The dipole moment μ_z of malononitrile from density matrices under an energy cap

Malononitrile, C₃H₂N₂, has the SMILES N#CCC#N, whose order numbers its heavy atoms. The conformer taken has these (x, y, z) in Å and their images under x → −x and y → −y: N1 (0, −2.20, 0.98), C2 (0, −1.22, 0.36), C3 (0, 0, −0.46), H on C3 (0.88, 0, −1.11). Ĥ is the Coulomb Hamiltonian of 8 electrons (26 more are frozen) in 8 orbitals: 1a₂² 8a₁² 6b₂² 2b₁² of Hartree–Fock (RHF) in cc-pVDZ, and the lowest 4 of the 10 virtual combinations closest to the STO-3G space. Its rounded integrals define a finite-basis problem, not the continuum one. Energies are in mEh, with totals counted from E(RHF) = −223.659 Eh. The Fock levels are 1a₂ −504, 8a₁ −501, 6b₂ −488, 2b₁ −479, 9a₁ 246, 3b₁ 263, 2a₂ 290 and 7b₂ 292. Percentages are uncertified weights of vectors in excitations i → a of the RHF determinant (only the largest are listed).

ψ is the lowest of 468 ¹A₁ states (in C₂v), and A is the dipole moment μ_z, Σqz over all charges q, about the centre of nuclear charge (in D). Operators are projected on these states. Enclose ⟨A⟩ in ψ by semidefinite programs over the 316 elements of the one- and two-electron density matrices, given the electron number N, the spin S and an upper bound U on the energy. Bounds are rounded outwards. Widths are taken from the printed bounds; other table entries, intermediate steps and diagnostics use unrounded values.

The one-electron matrix of A has the rounded eigenvalues −2.85, −2.66, −2.38, −2.34, −0.37, 0.16, 1.19, 1.83, and the frozen electrons add 5.19. Filling the unrounded ones from either end with 4 pairs gives A₋ = −15.3 ≤ A ≤ A₊ = 10.9. Shell by shell, RHF gives 5.195 (frozen electrons) − 2×1.470 (1a₂) − 2×0.754 (8a₁) − 2×1.732 (6b₂) − 2×0.633 (2b₁) ≈ −3.98. Every state has ⟨O†O⟩ ≥ 0 for O ~ aa (D), a†a† (Q) and a†a (G), and ⟨O†O + OO†⟩ ≥ 0 for aaa (T1) and a†aa (T2). For O ~ a†a that keep its spin and spatial symmetry, the eigenstate ψ also obeys 4 Brillouin equations ⟨[Ĥ, O]⟩ = 0 (B) and, being the lowest, stability, ⟨[O†, [Ĥ, O]]⟩ ≥ 0 (St). So ⟨A⟩ lies between the extremes of A over all density matrices that pass these tests and have ⟨Ĥ⟩ ≤ U; no gap is needed. With U = −123.83, from full CI, verified dual solutions give these intervals, whose widths are in units of 0.143, the distance from RHF's −3.983 to the uncertified true −3.840:
conditions | largest block | seconds | energy ≥ | ⟨A⟩ | width
D and occupations ≤ 2 | 12 | 0.19 | −4091 | [−15.3, 10.3] | 180
DQ | 12 | 0.19 | −1930 | [−8.8, 3.2] | 84
DQG | 16 | 0.58 | −128.5 | [−4.5, −3.2] | 9.1
DQG + B | 16 | 0.51 | −128.5 | [−3.95, −3.70] | 1.7
DQG + T1 + T2 | 128 | 17 | −124.9 | [−4.12, −3.56] | 3.9
DQG + T1 + T2 + B | 128 | 16 | −124.9 | [−3.89, −3.78] | 0.77

B removes 81% of the DQG width. It cannot raise the energy bound, since the relaxed set is closed under orbital rotations. T1 and T2 take the distance from that bound to U from 4.67 to 1.07, for which a square-root law predicts a width of 1.3×√(1.07/4.67) ≈ 0.62; it is 0.56. Keeping occupations between 0 and 2, DQG + B gives [−3.98, −3.66] without D, [−3.96, −3.66] without Q and [−6.9, 2.3] without G.

On states of this N and S, with the squares O†O sorted by O's spin, the DQG certificates read, with rounded multipliers, A + 4.5 ⪰ 0.0630(U − Ĥ) + squares, whose mean in ψ includes 84% from singlet G, 6.5% from triplet G and 3.7% from singlet D; and −3.2 − A ⪰ 0.0638(U − Ĥ) + squares, whose mean in ψ includes 86% from singlet G, 6.0% from triplet G and 3.4% from singlet Q. DQG's extreme one-electron density matrices (uncertified) differ most in:
element | of A | at the minimum | in ψ | at the maximum
2b₁–3b₁ | 2.05 | −0.063 | 0.008 | 0.077
8a₁–9a₁ | 1.78 | −0.045 | −0.001 | 0.044
1a₂–2a₂ | 1.5 | −0.031 | 0.004 | 0.039
6b₂–7b₂ | 1.13 | −0.006 | 0.006 | 0.017
The minimum has |⟨[Ĥ, O]⟩| = 120 for the rotation of 2b₁ into 3b₁, and a violated doublet T2 condition, led by a†(2b₁) a(2b₁) a(2a₂). The maximum has |⟨[Ĥ, O]⟩| = 120 for the rotation of 2b₁ into 3b₁, and a violated doublet T2 condition, led by a†(2a₂) a(2a₂) a(2b₁).

Looser caps give these intervals, beside the extremes over genuine states under the same cap:
cap U | all ¹A₁ states (uncertified) | DQG | DQG + B | DQG + B + St
none | – | [−15.3, 10.9] | [−11.7, 9.3] | [−8.1, 2.9]
0 (RHF) | [−6.8, −0.8] | [−6.9, −0.7] | [−4.6, −2.8] | [−4.6, −2.8]
−114.8 (CISD) | [−4.7, −3.0] | [−4.9, −2.8] | [−4.03, −3.59] | [−4.03, −3.59]
−123.83 (full CI) | [−3.861, −3.819] | [−4.5, −3.2] | [−3.95, −3.70] | [−3.95, −3.70]

Under the RHF and CISD caps, DQG + B gives a narrower interval than perfect knowledge of which density matrices belong to states would. With no cap, B and St leave 42% of DQG's interval, and B alone 80%. The RHF value, −3.983, is first excluded by DQG + B, and DQG + T1 + T2 + B proves that correlation in this space raises ⟨A⟩ by 0.09 to 0.21 D. ⟨A⟩ is negative, as DQG is the first to prove.